The order of the low levels of He₂H³⁺ (isosceles triangle with apex angle 120°, R = 1.25 bohr)

Two electrons move in the continuum around fixed nuclei: He(1) and He(2) are each a distance R from H, at an angle of 120°, where R = 1.25. In atomic units Ĥ = h₁ + h₂ + 1/r₁₂, with h = −∇²/2 − 2/r_He(1) − 1/r_H − 2/r_He(2). Energies omit the nuclear repulsion, 2·2/1.25 + 4/2.165 ≈ 5.048. The point group is C2v, with He(1) at (0, 1.08, −0.13), H at (0, 0, 0.50) and He(2) at (0, −1.08, −0.13). Levels are numbered 1¹A₁, 2¹A₁, … in each sector. How much of their order can be proved?

Bounds are rounded outwards (lower ones down, upper ones up). Gaps come from the printed numbers.

The states of h below −0.61 are counted by the eigenvalues above 1 of its Birman–Schwinger kernel. Expanding that in 1950 Sturmians, with a bound on the rest, shows that eigenvalue number 30 is at most 0.979, so there are only 29: 12×a₁ + 7×b₂ + 7×b₁ + 3×a₂. Gaussian orbitals |i⟩ approximate those, and 6×a₁ + 3×b₂ + 3×b₁ + a₂ more allow for correlation. Bounds on their residuals prove h ≥ Σ eᵢ|i⟩⟨i| − 0.61(1 − P), where P projects on all 42. These are the main ones used below, with their radius about the centre of charge, their mean inverse distance from each kind of centre (which shows where they sit) and their e:

orbital | √⟨r²⟩ | ⟨1/r_He(1)⟩ | ⟨1/r_H⟩ | e
1a₁ | 1.13 | 1.16 | 1.10 | −4.050
1b₂ | 1.32 | 1.34 | 0.79 | −3.536
2a₁ | 1.48 | 0.81 | 1.21 | −2.304
1b₁ | 1.74 | 0.61 | 0.70 | −2.000
3a₁ | 1.8 | 0.72 | 0.68 | −1.858
4a₁ | 2.5 | 0.52 | 0.51 | −1.593
2b₂ | 2.3 | 0.55 | 0.55 | −1.427
1a₂ | 2.3 | 0.54 | 0.50 | −1.388
3b₂ | 2.9 | 0.50 | 0.42 | −1.354

Without repulsion a configuration has its bare energy, the sum of its e. A state with an electron outside P is only known to lie above −4.050 − 0.61 = −4.660, a ceiling on every bound from these orbitals. Bazley's projection restores part of the repulsion: by Cauchy–Schwarz, 1/r₁₂ is at least the operator that is (Q r₁₂ Q)⁻¹ on a set Q of configurations and 0 elsewhere, so that replacement lowers every level. Here Q holds all 1764 products, and the true Ĥ in the same space gives upper bounds (30 s). Each gap is relative to the level's distance below the one-electron ion at −4.046.

level | leading configuration (uncertified) | its bare energy | lower | upper | gap
1¹A₁ | (1a₁)² 91% | −4.050 − 4.050 = −8.100 | −7.327 | −7.300 | 0.83%
1³B₂ | 1a₁ 1b₂ 99% | −4.050 − 3.536 = −7.586 | −7.061 | −7.050 | 0.37%
1¹B₂ | 1a₁ 1b₂ 95% | −4.050 − 3.536 = −7.586 | −6.531 | −6.457 | 3.1%
2¹A₁ | (1b₂)² 82% | −3.536 − 3.536 = −7.072 | −6.237 | −6.179 | 2.7%
1³A₁ | 1a₁ 2a₁ 97% | −4.050 − 2.304 = −6.354 | −5.758 | −5.741 | 1.0%
3¹A₁ | 1a₁ 2a₁ 80% | −4.050 − 2.304 = −6.354 | −5.583 | −5.540 | 2.9%
1³B₁ | 1a₁ 1b₁ 97% | −4.050 − 2.000 = −6.050 | −5.514 | −5.503 | 0.75%
1¹B₁ | 1a₁ 1b₁ 94% | −4.050 − 2.000 = −6.050 | −5.439 | −5.418 | 1.5%
2³A₁ | 1a₁ 3a₁ 93% | −4.050 − 1.858 = −5.908 | −5.361 | −5.346 | 1.2%
2³B₂ | 1b₂ 2a₁ 95% | −3.536 − 2.304 = −5.840 | −5.275 | −5.258 | 1.4%
4¹A₁ | 1a₁ 3a₁ 57% | −4.050 − 1.858 = −5.908 | −5.249 | −5.213 | 3.1%
3³A₁ | 1a₁ 4a₁ 94% | −4.050 − 1.593 = −5.643 | −5.219 | −5.208 | 0.95%
2¹B₂ | 1b₂ 2a₁ 63% | −3.536 − 2.304 = −5.840 | −5.209 | −5.188 | 1.8%
5¹A₁ | 1a₁ 4a₁ 64% | −4.050 − 1.593 = −5.643 | −5.178 | −5.146 | 2.9%
1¹A₂ | 1b₂ 1b₁ 51% | −3.536 − 2.000 = −5.536 | −5.083 | −5.075 | 0.78%
1³A₂ | 1b₂ 1b₁ 55% | −3.536 − 2.000 = −5.536 | −5.057 | −5.048 | 0.90%
3³B₂ | 1a₁ 3b₂ 52% | −4.050 − 1.354 = −5.404 | −5.053 | −5.041 | 1.2%
3¹B₂ | 1a₁ 3b₂ 74% | −4.050 − 1.354 = −5.404 | −5.035 | −5.015 | 2.1%
4³B₂ | 1a₁ 2b₂ 48% | −4.050 − 1.427 = −5.477 | −5.004 | −4.989 | 1.6%
4¹B₂ | 1a₁ 2b₂ 53% | −4.050 − 1.427 = −5.477 | −4.943 | −4.906 | 4.3%
2³A₂ | 1a₁ 1a₂ 51% | −4.050 − 1.388 = −5.438 | −4.934 | −4.917 | 2.0%

The same calculation puts every other level at −4.873 or above, so exactly 11·1 + 10·3 = 41 states lie lower, counting each level's spin and spatial degeneracy. The proved order is 1¹A₁ < 1³B₂ < 1¹B₂ < 2¹A₁ < 1³A₁ < 3¹A₁ < 1³B₁ < 1¹B₁ < 2³A₁ < 2³B₂ < {4¹A₁, 3³A₁, 2¹B₂} < 5¹A₁ < 1¹A₂ < {1³A₂, 3³B₂} < 3¹B₂ < 4³B₂ < {4¹B₂, 2³A₂}, with chains of overlapping enclosures in braces. Within braces, 4¹A₁ lies below 2¹B₂. Repulsion puts 3¹B₂ below 4¹B₂, although 1a₁ 3b₂ starts 0.073 above 1a₁ 2b₂.

Separate Temple–Lehmann bounds with correlated Gaussians narrow 1¹A₁ to [−7.3019228, −7.3019113], 1³B₂ to [−7.05114250, −7.05113815], 1¹B₂ to [−6.4637984, −6.4637820] and 2¹A₁ to [−6.18459, −6.18445].

Where one configuration makes up at least half of both a triplet and a singlet of the same symmetry, the best of these enclosures test Hund's rule. The means are those of the pure configuration in each spin:

configuration | levels | ⟨r₁₂⟩ | ⟨1/r₁₂⟩ | singlet − triplet | lower level
1a₁ 1b₂ | 1³B₂, 1¹B₂ | 2.05, 1.08 | 0.542, 1.25 | [0.58733975, 0.58736050] | triplet
1a₁ 2a₁ | 1³A₁, 3¹A₁ | 1.83, 1.57 | 0.633, 0.895 | [0.158, 0.218] | triplet
1a₁ 1b₁ | 1³B₁, 1¹B₁ | 2.03, 1.82 | 0.572, 0.704 | [0.064, 0.096] | triplet
1a₁ 3a₁ | 2³A₁, 4¹A₁ | 2.00, 1.87 | 0.592, 0.754 | [0.097, 0.148] | triplet
1b₂ 2a₁ | 2³B₂, 2¹B₂ | 1.97, 1.70 | 0.601, 0.808 | [0.049, 0.087] | triplet
1a₁ 4a₁ | 3³A₁, 5¹A₁ | 2.56, 2.52 | 0.451, 0.518 | [0.030, 0.073] | triplet
1b₂ 1b₁ | 1³A₂, 1¹A₂ | 2.05, 2.02 | 0.568, 0.625 | [−0.035, −0.018] | singlet
1a₁ 3b₂ | 3³B₂, 3¹B₂ | 2.90, 2.88 | 0.414, 0.467 | [0.006, 0.038] | triplet